Three charges in a plane: a lower bound from the local energy, built term by term

Particles 1, 2 and 3 move in the xy plane with masses 1, 1 and 0.5 and charges −1, −1 and 2, and their centre of mass is at rest. The distances of 1 and 2 from 3 are a and b, and from each other u. Throughout, ∇² stands for Σ∇ᵢ²/mᵢ and ∇f·∇g for Σ∇ᵢf·∇ᵢg/mᵢ, summed over the moving particles. E is the ground-state energy. In units with ħ = 1, in which the Coulomb energy of unit charges at unit distance is 1,
  H = −∇²/2 + V, with V = −2/a − 2/b + 1/u.
A large variational calculation gives E ≈ −4.12810 (computed), and the continuum starts at −8/3. The task is to prove a lower bound without a basis set.

The configurations are |a − b| ≤ u ≤ a + b. The cosines of the triangle's angles at 1, 2 and 3 are c₁ = (a² + u² − b²)/(2au), c₂ = (b² + u² − a²)/(2bu) and c = (a² + b² − u²)/(2ab). The lowest state is unique and has no nodes, so it is a function of a, b and u that is symmetric in a and b. With Δ = ∇²,
  |∇a|² = 3, |∇b|² = 3, |∇u|² = 2, ∇a·∇b = 2c, ∇a·∇u = c₁, ∇b·∇u = c₂, Δa = 3/a, Δb = 3/b, Δu = 2/u.

The local energy of φ = exp(−S) is
  W = Hφ/φ = V + ΔS/2 − |∇S|²/2.
For any state ψ of this form, integration by parts gives ⟨ψ|H − W|ψ⟩ = ∫|∇ψ − ψ∇φ/φ|²/2 ≥ 0, so E ≥ inf W (Barta's inequality). Here S must be finite inside the region. It may have cusps, but no kink across a surface, which would add a delta function to W. W is concave in the coefficients of S, so optimizing them is a convex problem with one constraint for each configuration, and only a few constraints are active. Adding a multiple of f to S changes W at the rate Δf/2 − ∇S·∇f. It can raise the best bound by at most its coefficient times the sum of these rates, weighted by the active constraints' Lagrange multipliers. Limits are for ε → 0⁺. Where W diverges, the constraint is that its leading coefficient is not negative, and the rates are those of that coefficient. The rates use the printed coefficients. Multipliers and optimized values are only computed. The multipliers add up to 1, apart from those where W diverges, and negligible ones are left out. “Proved” means that W ≥ the bound, with its denominators cleared, was verified rigorously for all configurations by Bernstein subdivision. Proved bounds are rounded down, and the gaps and their percentages come from the bounds and E as printed.

Start with S = α(a + b) + βu, for which
  W = (3α − 4)/(2a) + (3α − 4)/(2b) + (β + 1)/u − 3α² − β² − 2α²c − αβc₁ − αβc₂.
With β = 0 and α = 1.34, E ≥ −9 is proved, which leaves a gap of 4.9 to the computed E.
At the optimum, the active constraints are:
  (1) a = 1/ε + 1, b = 1, u = 1/ε (particle 1 far away, in line on the same side of 3): W → −5α² − β² + 3α/2 − 2, multiplier 1
  (2) a = 1 + ε, b = ε, u = 1 (particle 2 at 3, in line on the same side of 3): εW → 3α/2 − 2, multiplier 7.9
Constraint (1) lies on a = 1/ε + b, u = 1/ε, where
  W → (3α − 4)/(2b) − 3(5α/3 + β/3)²/2 − 5(α − β)²/6.

Each new term comes from a scan of simple ones, with constants sized from the variational wave function. Every candidate in turn is added, with all the coefficients roughly optimized, and one is picked by how much of the gap it closes, with a penalty for a long Δf. The other candidates shown are sampled afterwards, favouring those that gain, but leaving out any that beat it or nearly tie. Pairs of the candidates shown are tried too, though some may be skipped. A pair is kept only if it looks clearly better than those tried that include the term picked and have no tiny coefficient. The search also tries dropping a term that it added earlier, or changing any constant in it. These tries are reported only when they are adopted.

Round 1. About 100 candidates are tried for a term γf, including these:
  f = ab/(a + b), Δf = (3a⁴ + a³b + ab³ − 4abu² + 3b⁴)/(ab(a + b)³).
  f = (a − b)²/(0.5 + a + b), Δf = 6(a − b)/(a(0.5 + a + b)) − 6(a − b)/(b(0.5 + a + b)) + 4(3 − 2c)/(0.5 + a + b) − 3(a − b)²/(a(0.5 + a + b)²) − 3(a − b)²/(b(0.5 + a + b)²) + 4(3 + 2c)(a − b)²/(0.5 + a + b)³.
  f = u/(2 + a + b), Δf = 2/(u(2 + a + b)) − 2(c₁ + c₂)/(2 + a + b)² − 3u/(a(2 + a + b)²) − 3u/(b(2 + a + b)²) + 4u(3 + 2c)/(2 + a + b)³.
  f = au/(a + u) + bu/(b + u).
  f = u/(5 + a + b), Δf = 2/(u(5 + a + b)) − 2(c₁ + c₂)/(5 + a + b)² − 3u/(a(5 + a + b)²) − 3u/(b(5 + a + b)²) + 4u(3 + 2c)/(5 + a + b)³.
  f = b²/(0.5 + a + u) + a²/(0.5 + b + u).
The rates are left out, because not all their weighted sums are reliable.
With all the coefficients optimized again:
  f | best γ | bound
  ab/(a + b) | 0.22 | −7.7
  (a − b)²/(0.5 + a + b) | no gain (meaning under about 1% of what is left to gain)
  u/(2 + a + b) | no gain
  au/(a + u) + bu/(b + u) | 0.28 | −7.9
  u/(5 + a + b) | no gain
  b²/(0.5 + a + u) + a²/(0.5 + b + u) | −0.49 | −5.9
Keep b²/(0.5 + a + u) + a²/(0.5 + b + u), so that S = α(a + b) + βu + γ(b²/(0.5 + a + u) + a²/(0.5 + b + u)).
With γ = −0.49, β = 0.2 and α = 1.34, E ≥ −6 is proved, which leaves a gap of 1.9.
At the optimum, the active constraints are:
  (1) a = 1/ε² + 1/ε, b = 1/ε, u = 1/ε² (both far away, in line on the same side of 3): W → −5α² − 5αγ − β² − βγ − 3γ²/2, multiplier 0.4
  (2) a = 0.33, b = 0.28, u = 0.38 (77° apart as seen from 3): multiplier 0.36
  (3) a = 1/ε² + 1.5/ε, b = 1.5/ε, u = 1/ε² + 1/ε (both far away, 71° apart as seen from 3): W → −11α²/3 − 2αβ/3 − 3αγ − β² − βγ/3 − 29γ²/6, multiplier 0.24
  (4) a = ε + ε², b = ε², u = ε (both at 3, in line on the same side of 3): ε²W → 3α/2 − 2, multiplier 3.8

Round 2. About 100 candidates are tried for a term δf, including these:
  f = ln(0.3 + a) + ln(0.3 + b), Δf = 3/(a(0.3 + a)) − 3/(0.3 + a)² + 3/(b(0.3 + b)) − 3/(0.3 + b)².
  f = ln(2 + a + b), Δf = 3/(a(2 + a + b)) + 3/(b(2 + a + b)) − 2(3 + 2c)/(2 + a + b)².
  f = u²/(1 + a + b + u), Δf = 8/(1 + a + b + u) − 3u²/(a(1 + a + b + u)²) − 3u²/(b(1 + a + b + u)²) − 2u(5 + 2c₁ + 2c₂)/(1 + a + b + u)² + 4u²(4 + 2c + c₁ + c₂)/(1 + a + b + u)³.
  f = ln(1 + a) + ln(1 + b), Δf = 3/(a(1 + a)) − 3/(1 + a)² + 3/(b(1 + b)) − 3/(1 + b)².
With all the coefficients optimized again:
  f | rates at (1), (2), (3), (4) | weighted sum | best δ | bound
  ln(0.3 + a) + ln(0.3 + b) | 0, −5.2, 0, 5 | 17 | 0.037 | −5.56
  ln(2 + a + b) | 0, 0.19, 0, 0.75 | 2.9 | 0.22 | −5.53
  u²/(1 + a + b + u) | 2.8, 0.78, 1.3, 0 | 1.7 | 1.4 | −4.80
  ln(1 + a) + ln(1 + b) | 0, −0.36, 0, 1.5 | 5.6 | 0.12 | −5.56
Keep u²/(1 + a + b + u), so that S = α(a + b) + βu + γ(b²/(0.5 + a + u) + a²/(0.5 + b + u)) + δu²/(1 + a + b + u).
With δ = 1.5, γ = −0.387, β = −0.54 and α = 1.36, E ≥ −4.82 is proved, which leaves a gap of 0.69.
At the optimum, the active constraints are:
  (1) a = 0.49, b = 0.19, u = 0.44 (64° apart as seen from 3): multiplier 0.56
  (2) a = 1.1/ε, b = 1.1/ε, u = 0.2/ε (both far away, 10° apart as seen from 3): multiplier 0.28
  (3) a = 1.655, b = 0.095, u = 1.75 (in line on opposite sides of 3): multiplier 0.12
  (4) a = 1/ε² + 0.5/ε, b = 0.5/ε, u = 1/ε² + 1/ε (both far away, in line on opposite sides of 3): W → −α² − 2αβ + αγ − αδ − β² + βγ − βδ − 23γ²/2 + γδ/2 − δ²/4, multiplier 0.04

Round 3. About 100 candidates are tried for a term ηf, including these:
  f = (a − b)²/(5 + a + b)², Δf = 6(a − b)/(a(5 + a + b)²) − 6(a − b)/(b(5 + a + b)²) + 4(3 − 2c)/(5 + a + b)² − 6(a − b)²/(a(5 + a + b)³) − 6(a − b)²/(b(5 + a + b)³) + 12(3 + 2c)(a − b)²/(5 + a + b)⁴.
  f = abu/(10 + a + b + u)².
  f = ln(2 + a + b − u), Δf = 3/(a(2 + a + b − u)) + 3/(b(2 + a + b − u)) − 2/(u(2 + a + b − u)) − 2(4 + 2c − c₁ − c₂)/(2 + a + b − u)².
  f = (a − b)²/(5 + a + b)³, Δf = 6(a − b)/(a(5 + a + b)³) − 6(a − b)/(b(5 + a + b)³) + 4(3 − 2c)/(5 + a + b)³ − 9(a − b)²/(a(5 + a + b)⁴) − 9(a − b)²/(b(5 + a + b)⁴) + 24(3 + 2c)(a − b)²/(5 + a + b)⁵.
  f = ln(2 + u²), Δf = 16/(2 + u²)².
  f = abu/(1 + a + b + u)².
  f = 1/(5 + a + b), Δf = −3/(a(5 + a + b)²) − 3/(b(5 + a + b)²) + 4(3 + 2c)/(5 + a + b)³.
With all the coefficients optimized again:
  f | rates at (1), (2), (3), (4) | weighted sum | best η | bound
  (a − b)²/(5 + a + b)² | 0.051, 0, −0.76, 0 | −0.063 | −0.62 | −4.78
  abu/(10 + a + b + u)² | 0.0079, −0.15, 0.18, −1.2 | −0.064 | no gain
  ln(2 + a + b − u) | −0.39, 0, 8.1, 0 | 0.75 | 0.10 | −4.76
  (a − b)²/(5 + a + b)³ | 0.0091, 0, −0.13, 0 | −0.011 | −3.6 | −4.78
  ln(2 + u²) | 1.3, 0, −1.8, 0 | 0.51 | 0.35 | −4.70
  abu/(1 + a + b + u)² | 0.0083, −0.15, 1.5, −1.2 | 0.095 | no gain
  1/(5 + a + b) | −0.026, 0, −0.29, 0 | −0.049 | −0.70 | −4.78
Keep ln(2 + u²), so that S = α(a + b) + βu + γ(b²/(0.5 + a + u) + a²/(0.5 + b + u)) + δu²/(1 + a + b + u) + η ln(2 + u²).
With η = 0.35, δ = 1.3, γ = −0.41, β = −0.59 and α = 1.365, E ≥ −4.71 is proved, which leaves a gap of 0.58.
At the optimum, the active constraints are:
  (1) a = 1.02, b = 0.42, u = 0.97 (71° apart as seen from 3): multiplier 0.28
  (2) a = 1.6/ε, b = 1/ε, u = 0.6/ε (both far away, in line on the same side of 3): multiplier 0.24
  (3) a = 0.48, b = 0.23, u = 0.44 (66° apart as seen from 3): multiplier 0.21
  (4) a = 1.55, b = 0.15, u = 1.7 (in line on opposite sides of 3): multiplier 0.19
  (5) a = 0.26, b = 0.06, u = 0.2 (in line on the same side of 3): multiplier 0.08

Round 4. About 90 candidates are tried for a term ζf, including these:
  f = au/(5 + a + u)² + bu/(5 + b + u)².
  f = 1/(5 + a + u) + 1/(5 + b + u), Δf = −3/(a(5 + a + u)²) − 2/(u(5 + a + u)²) + 2(5 + 2c₁)/(5 + a + u)³ − 3/(b(5 + b + u)²) − 2/(u(5 + b + u)²) + 2(5 + 2c₂)/(5 + b + u)³.
  f = 1/(5 + a + b).
  f = au/(0.5 + a + u)² + bu/(0.5 + b + u)².
  f = (a − b)²/(0.5 + a + b).
  f = ab/(5 + a + b)², Δf = 3a/(b(5 + a + b)²) + 3b/(a(5 + a + b)²) + 4c/(5 + a + b)² − 2a(9 + 4c)/(5 + a + b)³ − 2b(9 + 4c)/(5 + a + b)³ + 12ab(3 + 2c)/(5 + a + b)⁴.
With all the coefficients optimized again:
  f | rates at (1), (2), (3), (4), (5) | weighted sum | best ζ | bound
  au/(5 + a + u)² + bu/(5 + b + u)² | −0.096, 0, 0.017, 0.17, 0.16 | 0.022 | 2.0 | −4.68
  1/(5 + a + u) + 1/(5 + b + u) | 0.13, 0, −0.039, −0.028, −1.0 | −0.057 | −1.8 | −4.66
  1/(5 + a + b) | 0.097, 0, 0.0092, −0.17, −0.60 | −0.051 | −1.2 | −4.67
  au/(0.5 + a + u)² + bu/(0.5 + b + u)² | −1.0, 0, −1.6, 0.97, 1.9 | −0.28 | −0.050 | −4.69
  (a − b)²/(0.5 + a + b) | 2.2, 0.55, 2.6, −5.4, −7.0 | −0.29 | no gain
  ab/(5 + a + b)² | −0.049, 0, 0.019, 0.17, 0.22 | 0.040 | 2.3 | −4.63
Keep ab/(5 + a + b)², so that S = α(a + b) + βu + γ(b²/(0.5 + a + u) + a²/(0.5 + b + u)) + δu²/(1 + a + b + u) + η ln(2 + u²) + ζab/(5 + a + b)².
With ζ = 2.4, η = 0.2, δ = 1.55, γ = −0.39, β = −0.66 and α = 1.342, E ≥ −4.65 is proved, which leaves a gap of 0.52.
At the optimum, the active constraints are:
  (1) a = 0.57, b = 0.33, u = 0.53 (66° apart as seen from 3): multiplier 0.34
  (2) a = 2.06, b = 1.33, u = 1.42 (43° apart as seen from 3): multiplier 0.32
  (3) a = 1.585, b = 0.165, u = 1.75 (in line on opposite sides of 3): multiplier 0.2
  (4) a = 0.23, b = 0.05, u = 0.18 (in line on the same side of 3): multiplier 0.07
  (5) a = 1.3/ε, b = 1/ε, u = 0.3/ε (both far away, in line on the same side of 3): multiplier 0.07
  (6) a = 1/ε + ε, b = ε, u = 1/ε (particle 2 at 3, particle 1 far away, in line on the same side of 3): εW → 3α/2 − 3γ/2 − 3δ/8 − 2, multiplier 0.23

Round 5. About 90 candidates are tried for a term κf, including these:
  f = (a − u)²/(0.5 + a + u)² + (b − u)²/(0.5 + b + u)².
  f = ln(1 + a) + ln(1 + b).
  f = a²/(10 + a + b + u) + b²/(10 + a + b + u).
  f = ln(0.2 + (a − u)²) + ln(0.2 + (b − u)²).
  f = ln(1 + a² + b² + u²), Δf = 4(8 + 3a² + 3b² + 6u²)/(1 + a² + b² + u²)².
  f = u²/(a + b), Δf = 8/(a + b) − 3u²/(a(a + b)²) − 3u²/(b(a + b)²) − 4u(c₁ + c₂)/(a + b)² + 4u²(3 + 2c)/(a + b)³.
With all the coefficients optimized again:
  f | rates at (1), (2), (3), (4), (5), (6) | weighted sum | best κ | bound
  (a − u)²/(0.5 + a + u)² + (b − u)²/(0.5 + b + u)² | 4.3, 0.56, −3.0, 6.7, 0, 0 | 1.5 | 0.027 | −4.61
  ln(1 + a) + ln(1 + b) | −2.3, −3.2, 4.0, 21, 0, 1.5 | 0.81 | 0.049 | −4.61
  a²/(10 + a + b + u) + b²/(10 + a + b + u) | 0.34, −1.2, 0.77, 0.79, −4.7, −0.38 | −0.48 | −0.64 | −4.58
  ln(0.2 + (a − u)²) + ln(0.2 + (b − u)²) | 29, 17, −6.1, 18, 0, 0 | 15 | 0.0017 | −4.62
  ln(1 + a² + b² + u²) | 2.3, −2.9, −0.18, 11, 0, 0 | 0.59 | no gain
  u²/(a + b) | 5.0, 1.8, −12, 20, 0.19, −1.5 | 0.94 | no gain
Keep a²/(10 + a + b + u) + b²/(10 + a + b + u), so that S = α(a + b) + βu + γ(b²/(0.5 + a + u) + a²/(0.5 + b + u)) + δu²/(1 + a + b + u) + η ln(2 + u²) + ζab/(5 + a + b)² + κ(a²/(10 + a + b + u) + b²/(10 + a + b + u)).
With κ = −0.7, ζ = 4, η = 0.43, δ = 1.65, γ = −0.236, β = −0.83 and α = 1.335, E ≥ −4.59 is proved, which leaves a gap of 0.46.
At the optimum, the active constraints are:
  (1) a = 1.35, b = 0.63, u = 1.04 (48° apart as seen from 3): multiplier 0.62
  (2) a = 1.75, b = 0.15, u = 1.9 (in line on opposite sides of 3): multiplier 0.19
  (3) a = 0.28, b = 0.07, u = 0.21 (in line on the same side of 3): multiplier 0.13
  (4) a = 1/ε + 0.25, b = 0.25, u = 1/ε + 0.5 (particle 1 far away, in line on opposite sides of 3): multiplier 0.06
  (5) a = 1/ε + ε, b = ε, u = 1/ε (particle 2 at 3, particle 1 far away, in line on the same side of 3): εW → 3α/2 − 3γ/2 − 3δ/8 − 3κ/8 − 2, multiplier 0.076
Constraint (4) lies on a = 1/ε + 0.5ℓ, b = 0.5ℓ, u = 1/ε + ℓ for some ℓ, where
  W → (12α − 12γ − 3δ − 3κ − 16)/(4ℓ) − 3(α/3 + β/3 + 7γ/3 + δ/6 + 5κ/6)²/2 − 5(α + β − 2γ + 0.5δ − 0.5κ)²/6.

Round 6. About 55 candidates are tried for a term νf, including these:
  f = ln(3 + a² + b² + u²), Δf = 12(8 + a² + b² + 2u²)/(3 + a² + b² + u²)².
  f = u/(0.5 + a + b), Δf = 2/(u(0.5 + a + b)) − 2(c₁ + c₂)/(0.5 + a + b)² − 3u/(a(0.5 + a + b)²) − 3u/(b(0.5 + a + b)²) + 4u(3 + 2c)/(0.5 + a + b)³.
  f = ln(1 + a² + b²), Δf = 4(6 + a² + b² + 2u²)/(1 + a² + b²)².
  f = (a − b)²/(0.5 + a + b).
  f = (a − b)²/(2 + a + b), Δf = 6(a − b)/(a(2 + a + b)) − 6(a − b)/(b(2 + a + b)) + 4(3 − 2c)/(2 + a + b) − 3(a − b)²/(a(2 + a + b)²) − 3(a − b)²/(b(2 + a + b)²) + 4(3 + 2c)(a − b)²/(2 + a + b)³.
With all the coefficients optimized again:
  f | rates at (1), (2), (3), (4), (5) | weighted sum | best ν | bound
  ln(3 + a² + b² + u²) | −1.3, −0.10, 3.8, 0, 0 | −0.33 | −0.11 | −4.56
  u/(0.5 + a + b) | 1.4, −3.7, 5.7, 0, 0 | 0.91 | 0.089 | −4.54
  ln(1 + a² + b²) | −3.6, 1.9, 6.7, 0, 0 | −1 | −0.13 | −4.51
  (a − b)²/(0.5 + a + b) | 1.6, −6.3, −5.4, −1.0, −4.5 | −1.3 | −0.055 | −4.54
  (a − b)²/(2 + a + b) | 0.75, −3.2, −2.0, −1.0, −4.5 | −0.81 | −0.013 | −4.57
Keep ln(1 + a² + b²), so that S = α(a + b) + βu + γ(b²/(0.5 + a + u) + a²/(0.5 + b + u)) + δu²/(1 + a + b + u) + η ln(2 + u²) + ζab/(5 + a + b)² + κ(a²/(10 + a + b + u) + b²/(10 + a + b + u)) + ν ln(1 + a² + b²).
With ν = −0.13, κ = −0.7, ζ = 4, η = 0.35, δ = 1.6, γ = −0.19, β = −0.682 and α = 1.37, E ≥ −4.53 is proved, which leaves a gap of 0.40.
At the optimum, the active constraints are:
  (1) a = 1.84, b = 0.76, u = 1.45 (48° apart as seen from 3): multiplier 0.38
  (2) a = 0.45, b = 0.13, u = 0.32 (in line on the same side of 3): multiplier 0.27
  (3) a = 1.46, b = 0.2, u = 1.66 (in line on opposite sides of 3): multiplier 0.2
  (4) a = 0.9, b = 0.34, u = 0.89 (77° apart as seen from 3): multiplier 0.09
  (5) a = 1/ε + 0.25, b = 0.25, u = 1/ε + 0.5 (particle 1 far away, in line on opposite sides of 3): multiplier 0.06
  (6) a = 1/ε + ε, b = ε, u = 1/ε (particle 2 at 3, particle 1 far away, in line on the same side of 3): εW → 3α/2 − 3γ/2 − 3δ/8 − 3κ/8 − 2, multiplier 0.24

Round 7. About 12 candidates are tried for a term τf, including these:
  f = (a − b)²/(5 + a + b), Δf = 6(a − b)/(a(5 + a + b)) − 6(a − b)/(b(5 + a + b)) + 4(3 − 2c)/(5 + a + b) − 3(a − b)²/(a(5 + a + b)²) − 3(a − b)²/(b(5 + a + b)²) + 4(3 + 2c)(a − b)²/(5 + a + b)³.
  f = au/(0.5 + a + u) + bu/(0.5 + b + u).
  f = 1/(5 + a + b).
  f = u²/(10 + a + b + u), Δf = 8/(10 + a + b + u) − 3u²/(a(10 + a + b + u)²) − 3u²/(b(10 + a + b + u)²) − 2u(5 + 2c₁ + 2c₂)/(10 + a + b + u)² + 4u²(4 + 2c + c₁ + c₂)/(10 + a + b + u)³.
  f = 1/(0.5 + a + u) + 1/(0.5 + b + u), Δf = −3/(a(0.5 + a + u)²) − 2/(u(0.5 + a + u)²) + 2(5 + 2c₁)/(0.5 + a + u)³ − 3/(b(0.5 + b + u)²) − 2/(u(0.5 + b + u)²) + 2(5 + 2c₂)/(0.5 + b + u)³.
  f = u², Δf = 8. It makes ε²W → −4τ² at a = 1/ε + 1, b = 1, u = 1/ε, so τ = 0.
  f = u/(5 + a + b).
With all the coefficients optimized again:
  f | rates at (1), (2), (3), (4), (5), (6) | weighted sum | best τ | bound
  (a − b)²/(5 + a + b) | 0.33, −0.54, 0.075, 0.48, −2.1, −4.5 | −1.2 | −0.025 | −4.50
  au/(0.5 + a + u) + bu/(0.5 + b + u) | −2.7, 0.35, 1.5, −1.6, 0.85, 1.5 | −0.36 | −0.50 | −4.42
  1/(5 + a + b) | 0.126, −0.0429, −0.113, 0.0671, 0, 0 | 0.020 | no gain
  u²/(10 + a + b + u) | 0.076, 0.38, −0.61, 0.052, −3.1, −0.38 | −0.26 | −0.29 | −4.47
  1/(0.5 + a + u) + 1/(0.5 + b + u) | 1.1, −3.8, 0.49, 2.2, 0, 0 | −0.31 | no gain
  u/(5 + a + b) | 0.10, 0.62, −0.62, −0.069, 0, 0 | 0.075 | 1.1 | −4.48
Keep au/(0.5 + a + u) + bu/(0.5 + b + u), so that S = α(a + b) + βu + γ(b²/(0.5 + a + u) + a²/(0.5 + b + u)) + δu²/(1 + a + b + u) + η ln(2 + u²) + ζab/(5 + a + b)² + κ(a²/(10 + a + b + u) + b²/(10 + a + b + u)) + ν ln(1 + a² + b²) + τ(au/(0.5 + a + u) + bu/(0.5 + b + u)).
With τ = −0.5, ν = −0.2, κ = −1.6, ζ = 6.2, η = 0.8, δ = 0.78, γ = −0.11, β = −0.405 and α = 1.522, E ≥ −4.44 is proved, which leaves a gap of 0.31.

In all, S = 1.522(a + b) − 0.405u − 0.11(b²/(0.5 + a + u) + a²/(0.5 + b + u)) + 0.78u²/(1 + a + b + u) + 0.8 ln(2 + u²) + 6.2ab/(5 + a + b)² − 1.6(a²/(10 + a + b + u) + b²/(10 + a + b + u)) − 0.2 ln(1 + a² + b²) − 0.5(au/(0.5 + a + u) + bu/(0.5 + b + u))
gives E ≥ −4.44. The gap is 6.4% of the first one, and 21% of the binding energy. Optimized, all the terms give −4.42, and leaving out one that was added earlier would give:
  without b²/(0.5 + a + u) + a²/(0.5 + b + u): −4.49
  without u²/(1 + a + b + u): −4.54
  without ln(2 + u²): −4.67
  without ab/(5 + a + b)²: −4.61
  without a²/(10 + a + b + u) + b²/(10 + a + b + u): −4.63
  without ln(1 + a² + b²): −4.51